First stop band for sound in a laminate of three layers

Longitudinal waves cross an infinite laminate of period 1, obeying −(p u′)′ = λ w u with λ = (2πν)². Its layers have thicknesses d = 0.3, 0.4 and 0.3, moduli p = 2, 5 and 10, and densities w = 2, 2 and 8. Bound the frequencies ν₁ and ν₂ at the edges of the first gap.

Bounds are rounded outwards (lower ones down, upper ones up). Percentages come from the printed numbers, and those after “at least” are rounded down.

The edges are the two lowest antiperiodic eigenvalues λⱼ = 1/xⱼ, and by Hadamard's theorem the period's transfer matrix has (2 + tr T)/4 = Π(1 − λxⱼ). A layer with r = d/p, m = wd and φ² = λrm multiplies (u, pu′) by [[cos φ, r sin φ/φ], [−λm sin φ/φ, cos φ]]. The running product T is a power series with exact rational coefficients, shown here cut short and rounded:

through layer | r | m | T₁₁ | T₁₂ | T₂₁ | T₂₂
1 | 0.15 | 0.6 | 1 − 0.045λ + 0.0003375λ² | 0.15 − 0.00225λ | −0.6λ + 0.009λ² | 1 − 0.045λ + 0.0003375λ²
2 | 0.08 | 0.8 | 1 − 0.125λ + 0.0031802λ² | 0.23 − 0.011503λ | −1.4λ + 0.072733λ² | 1 − 0.197λ + 0.0050282λ²
3 | 0.03 | 2.4 | 1 − 0.203λ + 0.010582λ² | 0.26 − 0.026053λ | −3.8λ + 0.45193λ² | 1 − 0.785λ + 0.046568λ²

The full, unrounded product has
(2 + tr T)/4 ≈ 1 − 0.247 λ + 0.0142876 λ² − 0.000322079 λ³ + 3.88047×10⁻⁶ λ⁴ − 2.90846×10⁻⁸ λ⁵ + …

The xⱼ are the Green's operator's eigenvalues, all positive, and Newton's identities give its traces sₙ = Σ xⱼⁿ:
s₁ = Σr Σm/4 = 0.26×3.8/4 = 0.247
s₂ ≈ 0.247 s₁ − 0.0142876 × 2 ≈ 0.0324338
s₃ ≈ 0.247 s₂ − 0.0142876 s₁ + 0.000322079 × 3 ≈ 0.00544835
s₄ ≈ 0.247 s₃ − 0.0142876 s₂ + 0.000322079 s₁ − 3.88047×10⁻⁶ × 4 ≈ 0.000946373
s₅ ≈ 0.247 s₄ − 0.0142876 s₃ + 0.000322079 s₂ − 3.88047×10⁻⁶ s₁ + 2.90846×10⁻⁸ × 5 ≈ 0.000165543

Since x₁ ≤ s₁, ν₁ ≥ 0.320 (Lyapunov, Krein). The ratio sₙ/sₙ₋₁ bounds x₁ from below, being a weighted mean of the xⱼ. Likewise the roots of (s₃ − xs₂)(s₅ − xs₄) = (s₄ − xs₃)² are Ritz values, and bound x₁ and x₂ from below. From these s₂ to s₅, x² − 0.21092x + 0.0062521 ≈ 0, so x₁ ≥ 0.17524 and x₂ ≥ 0.0356. Each leaves less of s₅ for the other: x₁⁵ + x₂⁵ ≤ s₅, with x₂ ≤ x₁, gives x₁ ≤ 0.17529 and x₂ ≤ 0.0491. The exact traces confirm all four. Without rounding, in terms of ν = 1/(2π√x), and ending at other traces, against a true gap of about 0.41918 (uncertified, from the roots of 2 + tr T):

last trace | ν₁ | ν₂ | share of the gap proved
1 | ≥ 0.320 | ≥ 0.452 | none
2 | [0.375, 0.440] | ≥ 0.453 | 3.10%
3 | [0.3794, 0.3884] | ≥ 0.533 | 34.5%
4 | [0.3800, 0.3811] | [0.615, 1.134] | 55.8%
5 | [0.380140, 0.380192] | [0.719, 0.843] | 80.8%
6 | [0.3801490, 0.3801513] | [0.776, 0.807] | 94.4%
7 | [0.3801495, 0.3801497] | [0.7943, 0.8008] | 98.8%
8 | [0.3801495, 0.3801496] | [0.7983, 0.7997] | 99.8%
9 | [0.3801495, 0.3801496] | [0.79913, 0.79939] | 99.95%

Nine traces take 15 ms and forbid 0.3801496 < ν < 0.79913, a band 71% as wide as its central frequency. By their upper bounds, the two edges supply at least 70% and 16% of s₁, and 98% and 1.1% of s₃. The travel time is Σ√(rm) ≈ 0.300 + 0.253 + 0.268, so Bragg's condition gives ν ≈ 0.609, inside the gap.